Building a superpotential for the field of a Gaussian charge, one function at a time

In the continuum in three dimensions, H = −½∇² + V(r) in atomic units, with V(r) = −erf(0.1r)/r. Bound the lowest level E with ℓ = 0 and with ℓ = 1 by factorizing H. Errors are relative to the binding energy.

Bounds are rounded outwards (lower ones down, upper ones up). Errors come from the printed numbers, unless stated otherwise.

For ℓ = 0 and any φ(r), let A = d/dr − 1/r + φ. On reduced radial functions H = ½A†A + L, where L = V + ½(φ′ + 2φ/r − φ²), so E ≥ inf L (Barta), as A†A ≥ 0. If the solution of Au = 0 has a finite norm and energy, it gives the upper bound ⟨L⟩. Maximizing inf L is a convex problem. Of 27 candidate terms, each step adds the one that does best and can be rounded and proved in interval arithmetic, with near ties going to the shorter formula. A few of the others, picked by rank, are compared with it, using unrounded and uncertified optima. The tables give each step's bounds, L at a few radii, and the time to round and prove the lower bound. Errors are measured from the middle of the node count's interval.

1. Alone, r/(400 + r²) leaves an error of 1.4%. Using r e^(−0.0025r²) instead would make it 1.5 times as large, and using r/√(100 + r²) instead would make it 2.2 times as large. With φ = 9.7r/(400 + r²), L = −erf(0.1r)/r + 14.55/(400 + r²) − 56.745r²/(400 + r²)² ≥ −0.0783, tightest at r ≈ 7.9. Here u = r (400 + r²)^(−4.85).
2. Adding r/√(400 + r²) removes 95% of the error. That gain would be 80% as large with r e^(−0.01r²), under 1% with 1/√r and under 1% with a constant. With φ = 3.5r/(400 + r²) + 0.3016r/√(400 + r²), L = −erf(0.1r)/r + 0.4524/√(400 + r²) + 5.25/(400 + r²) − 0.04548128r²/(400 + r²) − 1.2064r²/(400 + r²)^(3/2) − 9.625r²/(400 + r²)² ≥ −0.077306, tightest at r ≈ 7.7. Here u = r (400 + r²)^(−1.75) exp(−0.3016√(400 + r²)).
3. Adding r/√(100 + r²) removes 89% of the error. That gain would be 97% as large with r e^(−0.01r²), under 1% with 1/(5 + r) and under 1% with 1/r. With φ = 4.1r/(400 + r²) + 0.2965r/√(400 + r²) − 0.01357r/√(100 + r²), φ′ = −4.1(20 + r)(r − 20)/(400 + r²)² + 118.6/(400 + r²)^(3/2) − 1.357/(100 + r²)^(3/2) and L ≥ −0.0772612, tightest at r ≈ 0, 8.5 and 17.
4. Adding r e^(−0.04r²) removes 66% of the error. That gain would be 93% as large with r/√(25 + r²). With φ = 4.3r/(400 + r²) + 0.29403r/√(400 + r²) − 0.017692r/√(100 + r²) + 0.000038r e^(−0.04r²), φ′ = −4.3(20 + r)(r − 20)/(400 + r²)² + 117.612/(400 + r²)^(3/2) − 1.7692/(100 + r²)^(3/2) + 0.00000152(25 − 2r²)e^(−0.04r²) and L ≥ −0.0772576, tightest at r ≈ 2.7 and 14.

A validated node count gives −0.0772557234 < E < −0.0772557233.
step | lower | error | upper | error | L(1) | L(4.3) | L(7.5) | L(12) | L(20) | time
1 | −0.0783 | 1.4% | −0.07713 | 0.16% | −0.0765 | −0.0775 | −0.0783 | −0.0767 | −0.0670 | 30 ms
2 | −0.077306 | 0.065% | −0.077255706 | 0.000022% | −0.077102 | −0.077224 | −0.077305 | −0.077227 | −0.077291 | 60 ms
3 | −0.0772612 | 0.0071% | −0.0772557174 | 7.7×10⁻⁶% | −0.0772596 | −0.0772515 | −0.0772600 | −0.0772532 | −0.0772110 | 0.1 s
4 | −0.0772576 | 0.0024% | −0.077255710 | 0.000017% | −0.0772575 | −0.0772575 | −0.0772575 | −0.0772568 | −0.077143 | 0.2 s

Refitting without one term multiplies the final unrounded error by 230 (r/(400 + r²)), 170 (r/√(400 + r²)), 15 (r/√(100 + r²)) and 3.1 (r e^(−0.04r²)). At step 2 the dual optimum (uncertified), the lowest-energy distribution that these terms can't rule out, puts probabilities 0.94 and 0.06 at r ≈ 7.38 and 21.5. Its ⟨r⟩ ≈ 8.23 and ⟨V⟩ ≈ −0.0924 compare with the true 7.93 and −0.0923.

For ℓ = 1, L = V + ½(φ′ + 4φ/r − φ²).

1. Alone, r/(400 + r²) leaves an error of 2.2%. Using r e^(−0.05r) instead would make it 1.6 times as large, and using r e^(−0.0025r²) instead would make it 2.1 times as large. With φ = 9.4r/(400 + r²), L = −erf(0.1r)/r + 23.5/(400 + r²) − 53.58r²/(400 + r²)² ≥ −0.0588, tightest at r ≈ 11. Here u = r² (400 + r²)^(−4.7).
2. Adding r/√(400 + r²) removes 97% of the error. That gain would be 99% as large with r e^(−0.0004r²). With φ = 4.1r/(400 + r²) + 0.2407r/√(400 + r²), L = −erf(0.1r)/r + 0.60175/√(400 + r²) + 10.25/(400 + r²) − 0.028968245r²/(400 + r²) − 1.10722r²/(400 + r²)^(3/2) − 12.505r²/(400 + r²)² ≥ −0.057559, tightest at r ≈ 9.6. Here u = r² (400 + r²)^(−2.05) exp(−0.2407√(400 + r²)).
3. Adding r/√(25 + r²) removes 46% of the error. That gain would be 92% as large with r e^(−0.0025r²). With φ = 4.26r/(400 + r²) + 0.2374r/√(400 + r²) − 0.002005r/√(25 + r²), φ′ = −4.26(20 + r)(r − 20)/(400 + r²)² + 94.96/(400 + r²)^(3/2) − 0.050125/(25 + r²)^(3/2) and L ≥ −0.057541, tightest at r ≈ 0, 9.9 and 19.

A validated node count gives −0.0575196774 < E < −0.0575196773.
step | lower | error | upper | error | L(3) | L(7.4) | L(11) | L(16) | L(20) | time
1 | −0.0588 | 2.2% | −0.05734 | 0.31% | −0.0550 | −0.0577 | −0.0588 | −0.0571 | −0.0539 | 20 ms
2 | −0.057559 | 0.068% | −0.057519618 | 0.00010% | −0.057241 | −0.057521 | −0.057550 | −0.057516 | −0.057551 | 40 ms
3 | −0.057541 | 0.037% | −0.057519604 | 0.00013% | −0.057470 | −0.057515 | −0.057536 | −0.057525 | −0.057535 | 0.1 s

At step 2 the dual optimum (uncertified), the lowest-energy distribution that these terms can't rule out, puts probabilities 0.81 and 0.19 at r ≈ 9.71 and 20.2. Its ⟨r⟩ ≈ 11.7 and ⟨V⟩ ≈ −0.0786 compare with the true 11.6 and −0.0786.

These factorizations alone put the excitation energy between 0.019714 and 0.019738.